Ground-state bootstrap of a double well coupled to two harmonic modes

On the whole of ℝ³, with ħ = 1, H = p_x² + 0.5p_y² + 0.5p_z² + V and
  V = 0.5(x² − 2)² + (y − x²/4)² + 0.5(z − x²)².
Bound the ground energy E₀ on both sides.

Bounds, including derived ones, are rounded outwards (lower ones down, upper ones up). Widths and growth factors come from the printed numbers, and keep two significant digits.

Expanded, V = 1.0625x⁴ − 0.5x²y − x²z − 2x² + y² + 0.5z² + 2. The ground state is invariant under x → −x. The partial derivatives of V are
  V_x = 4.25x³ − xy − 2xz − 4x
  V_y = −0.5x² + 2y
  V_z = −x² + z
Stationarity, ⟨[H, O]⟩ = 0, gives
  O = xp_x: ⟨p_x²⟩ = 2.125⟨x⁴⟩ − 0.5⟨x²y⟩ − ⟨x²z⟩ − 2⟨x²⟩
  O = yp_y: ⟨p_y²⟩ = −0.5⟨x²y⟩ + 2⟨y²⟩
  O = zp_z: ⟨p_z²⟩ = −⟨x²z⟩ + ⟨z²⟩
  O = p_y: −0.5⟨x²⟩ + 2⟨y⟩ = 0
  O = p_z: −⟨x²⟩ + ⟨z⟩ = 0
So E₀ = ⟨ε⟩, with ε = 3.1875x⁴ − 1.25x²y − 2.5x²z − 4x² + 2y² + z² + 2.

Every state has ⟨O†O⟩ ≥ 0, and the ground state also has ⟨O†[H, O]⟩ ≥ 0, as O cannot lower its energy. For O = ∂_x + W, with a polynomial W, these are ⟨P⟩ ≥ 0 and ⟨N⟩ ≥ 0, where
  P = 0.5xV_x + W² − W_x, N = ½V_xx − 2WV_x + W_x² + 0.5W_y² + 0.5W_z², and likewise in the other variables, with their own ⟨p²⟩ from above as the first term of P.

From below:
  O = ∂_x + 0.2x: P₁ = 2.125x⁴ − 0.5x²y − x²z − 1.96x² − 0.2
  O = ∂_y + 1.4y − 0.4x²: P₂ = 0.16x⁴ − 1.62x²y + 3.96y² − 1.4
  O = ∂_z + z − x²: P₃ = x⁴ − 3x²z + 2z² − 1
  ε − P₁ − 0.5P₂ − 0.5P₃ = 0.4825x⁴ + 0.06x²y − 2.04x² + 0.02y² + 3.4
This equals 0.96 + vᵀGv, where the positive pivots of G's Gaussian elimination show that it is a sum of squares:
  v = (y, x², 1), G = [0.02, 0.03, 0; 0.03, 0.4825, −1.02; 0, −1.02, 2.44], pivots ≈ 0.020, 0.44, 0.062
Hence E₀ ≥ 0.96.

From above:
  O = ∂_x + 2x: N₄ = −17x⁴ + 4x²y + 8x²z + 22.375x² − 0.5y − z + 2
  O = ∂_y + 1.4y: N₅ = 1.4x²y − 5.6y² + 1.98
  O = ∂_z + z: N₆ = 2x²z − 2z² + 1
  −ε − 0.188N₄ − 0.359N₅ − 0.503N₆ − 0.047V_y − 0.189V_z = 0.0085x⁴ − 0.0046x²y − 0.01x²z + 0.006x² + 0.0104y² + 0.006z² − 0.001z − 3.58982
This equals −3.6 + vᵀGv:
  v = (z, y, x², 1), G = [0.006, 0, −0.005, −0.0005; 0, 0.0104, −0.0023, 0; −0.005, −0.0023, 0.0085, 0.003; −0.0005, 0, 0.003, 0.01018], pivots ≈ 0.0060, 0.010, 0.0038, 0.0084
Hence E₀ ≤ 3.6.

Give weight 1 to x and weight 2 to y, z and each momentum. Both conditions, for all O up to a total weight, and stationarity, for products of two such O, form a semidefinite program in the moments. Its least and greatest ⟨H⟩ bound E₀, and its duals are checked exactly. The width between the bounds is relative to the zero-point energy, E₀ − min V ≈ 3.06.

constraints | free moments | lower | upper | width | seconds
⟨V⟩ with position moments only | 9 | 0 | none | — | 0.01
weight 2, without ⟨O†[H, O]⟩ ≥ 0 | 6 | 1.33 | none | — | 0.02
weight 2 (8 operators) | 6 | 1.33 | 3.57 | 0.73 | 0.03
weight 3 (14 operators) | 15 | 2.986 | 3.44 | 0.15 | 0.05
weight 4 (35 operators) | 31 | 3.05801 | 3.0656 | 0.0025 | 0.3
weight 5 (56 operators) | 69 | 3.058861 | 3.058910 | 1.6×10⁻⁵ | 1
weight 6 (112 operators) | 107 | 3.05888556 | 3.05888560 | 1.3×10⁻⁸ | 12

Trial states give E₀ ≤ 3.148 (Hartree product) and E₀ ≤ 3.0588942 (24 oscillator states a variable). The bootstrap's upper bound passes the first at weight 4.

With constraints left out at weight 4, each bound's distance from the opposite end of the best interval, [3.05888556, 3.05888560], grows by the factor in brackets:

restriction | lower | upper
momenta appear in no product | 2.91 (×170) | 3.55 (×73)
no product of two momenta | 3.046 (×15) | 3.22 (×24)
⟨O†[H, O]⟩ ≥ 0 only to weight 3, stationarity kept | 3.041 (×20) | 3.43 (×55)
no O of weight 4 acts on x | 2.988 (×81) | 3.44 (×57)
no O of weight 4 acts on z | 3.0563 (×3.0) | 3.17 (×17)

The same constraints bound other means. The further columns are uncertified.

mean of | certified at weight 4 | a loose optimum at weight 2, without ⟨O†[H, O]⟩ ≥ 0 | Hartree product state
y | [0.2191, 0.2208] | 0.51 | 0.20
z | [0.8765, 0.8830] | 2.06 | 0.79
x² | [0.8765, 0.8830] | 2.059 | 0.79
y² | [0.41176, 0.41267] | 0.62 | 0.39
z² | [1.392, 1.407] | 4.74 | 1.13
x²y² | [0.3930, 0.3972] | not fixed | 0.31
yz | [0.2272, 0.2309] | 1.06 | 0.16
x²z² | [1.614, 1.646] | not fixed | 0.89
x⁴ | [1.587, 1.606] | 4.239 | 1.31

The loose optimum has ⟨x⁴⟩/⟨x²⟩² = 1.00, as if |x| took a single value, while the true ratio is in [2.035, 2.091]. The variance of z is at least 0.612, so the dipole sum rule makes its polarizability at least 4 × 0.612² ≥ 1.498. The harmonic approximation min V + ½Σω, with min V ≈ 0 and ω ≈ 0.69, 1.39, 5.88, gives 3.98, which is provably too high.